A wire network of seven cells at flux 1/4 per square

· 1 · · ·
2 1 1 · ·
· 3 4 · ·
5 3 4 6 7

Equal digits mark the unit squares of one cell, and thin wires follow the cells' outlines. With f = 1/4 flux quanta per square, bound the lowest eigenvalue λ of (−i d/ds − a)², where a is the vector potential along a wire and junctions are Kirchhoff. In a superconductor, λ sets the Little–Parks shift of Tc.

Bounds are rounded outwards (lower ones down, upper ones up). Percentages come from the printed bounds.

From the picture's lower left corner, the junctions are at A(1, 3), B(1, 2), C(2, 2), D(3, 2), E(1, 1), F(3, 1), G(4, 1), H(1, 0), I(2, 0), J(3, 0), K(4, 0). A ring of length P whose flux is δ from an integer costs at least (2πδ/P)². Share out each wire's kinetic energy among rings:

cells enclosed | wires | P | flux | level | share | share×level ≥
2 | AB AB′ | 4 | 1/4 | π²/64 | 1/2 | 0.0771
5 | EH EH′ | 4 | 1/4 | π²/64 | 1/2 | 0.0771
6 | FG FJ GK JK | 4 | 1/4 | π²/64 | 1/2 | 0.0771
7 | GK GK′ | 4 | 1/4 | π²/64 | 1/2 | 0.0771
1, 2, 4 | AB′ AD BC CI DF FJ IJ | 14 | 3/2 | π²/196 | 1/2 | 0.0251
1, 3, 5 | AB AD BE CD CI EH′ HI | 14 | 3/2 | π²/196 | 1/2 | 0.0251
3, 4, 6, 7 | BC BE CD DF EH FG GK′ HI IJ JK | 12 | 3/2 | π²/144 | 1/2 | 0.0342

No wire's shares may exceed 1 in all, and each wire collects share×level from every ring through it. The phase θ is for later.

wire | cells beside it | ℓ | θ = 2πf∫x dy | share used | cost per probability
AB | 1, 2 | 1 | −π/2 | 1 | 0.0771 + 0.0251 = 0.1022
AB′ | 2 | 3 | 0 | 1 | 0.0771 + 0.0251 = 0.1022
AD | 1 | 5 | −2π | 1 | 0.0251 + 0.0251 = 0.0502
BC | 1, 3 | 1 | 0 | 1 | 0.0251 + 0.0342 = 0.0593
BE | 3 | 1 | −π/2 | 1 | 0.0251 + 0.0342 = 0.0593
CD | 1, 4 | 1 | 0 | 1 | 0.0251 + 0.0342 = 0.0593
CI | 3, 4 | 2 | −2π | 1 | 0.0251 + 0.0251 = 0.0502
DF | 4 | 1 | −3π/2 | 1 | 0.0251 + 0.0342 = 0.0593
EH | 3, 5 | 1 | −π/2 | 1 | 0.0771 + 0.0342 = 0.1113
EH′ | 5 | 3 | 0 | 1 | 0.0771 + 0.0251 = 0.1022
FG | 6 | 1 | 0 | 1 | 0.0771 + 0.0342 = 0.1113
FJ | 4, 6 | 1 | −3π/2 | 1 | 0.0771 + 0.0251 = 0.1022
GK | 6, 7 | 1 | −2π | 1 | 0.0771 + 0.0771 = 0.1542
GK′ | 7 | 3 | −5π/2 | 1 | 0.0771 + 0.0342 = 0.1113
HI | 3 | 1 | 0 | 1 | 0.0251 + 0.0342 = 0.0593
IJ | 4 | 1 | 0 | 1 | 0.0251 + 0.0342 = 0.0593
JK | 6 | 1 | 0 | 1 | 0.0771 + 0.0342 = 0.1113

The cheapest wire bounds the whole, so λ ≥ 0.0502, set by AD and CI. From above, London's trial state has constant modulus. If its phase winds (1, 0, 0, 1, 0, 0, 0) times around the cells, its loop currents 2πj obey Kirchhoff's equations, with lengths as resistances and winding − flux as the source:

8j₁ − j₂ − j₃ − j₄ = 1 − 3/4
−j₁ + 4j₂ = −1/4
−j₁ + 6j₃ − 2j₄ − j₅ = −1/2
−j₁ − 2j₃ + 6j₄ − j₆ = 1 − 1/2
−j₃ + 4j₅ = −1/4
−j₄ + 4j₆ − j₇ = −1/4
−j₆ + 4j₇ = −1/4

Thus j ≈ (0.0206, −0.0573, −0.0771, 0.0494, −0.0818, −0.0702, −0.0800), and Σj×(right side) ≈ 0.1407. Times 4π², over the total length 28, this gives λ ≤ 0.1984. The windings (1, 0, 1, 0, 0, 0, 0) give the next-lowest value, 0.2061.

Solving on each wire gives an exact count. The levels below k² number Σ⌊kℓ/π⌋ plus the negative pivots of the Hermitian matrix with diagonal Σ cot kℓ and off-diagonals −Σexp(iθ)/sin kℓ.

Here every kℓ is below π, so only the pivots count.

k | pivots, A to K | count
0.3626 | 2.91, 5.27, 4.89, 2.50, 3.10, 3.99, 3.80, 1.98, 3.82, 2.42, 0.038 | 0
0.3627 | 2.91, 5.26, 4.89, 2.50, 3.09, 3.98, 3.80, 1.97, 3.82, 2.40, −0.010 | 1

The count gives 0.131478 ≤ λ ≤ 0.131552. The rings reach 38% of that upper bound, and London's exceeds it by 51%.

The three methods at this and other fields:

flux f | rings' bound, best shares | λ | London's bound | windings
1/20 | 0.0130 | 0.0235 to 0.0236 | 0.0238 | (0, 0, 0, 0, 0, 0, 0)
1/10 | 0.0383 | 0.0869 to 0.0870 | 0.0952 | (0, 0, 0, 0, 0, 0, 0)
1/5 | 0.0654 | 0.138 to 0.139 | 0.183 | (1, 0, 0, 1, 0, 0, 0)
1/4 | 0.0503 | 0.131478 to 0.131552 | 0.199 | (1, 0, 0, 1, 0, 0, 0)
3/10 | 0.0599 | 0.135 to 0.136 | 0.229 | (1, 0, 1, 1, 0, 0, 0)
2/5 | 0.0425 | 0.155 to 0.156 | 0.282 | (1, 0, 1, 1, 0, 0, 0)
1/2 | 0.106 | 0.178 to 0.179 | 0.347 | (2, 0, 1, 1, 0, 0, 1)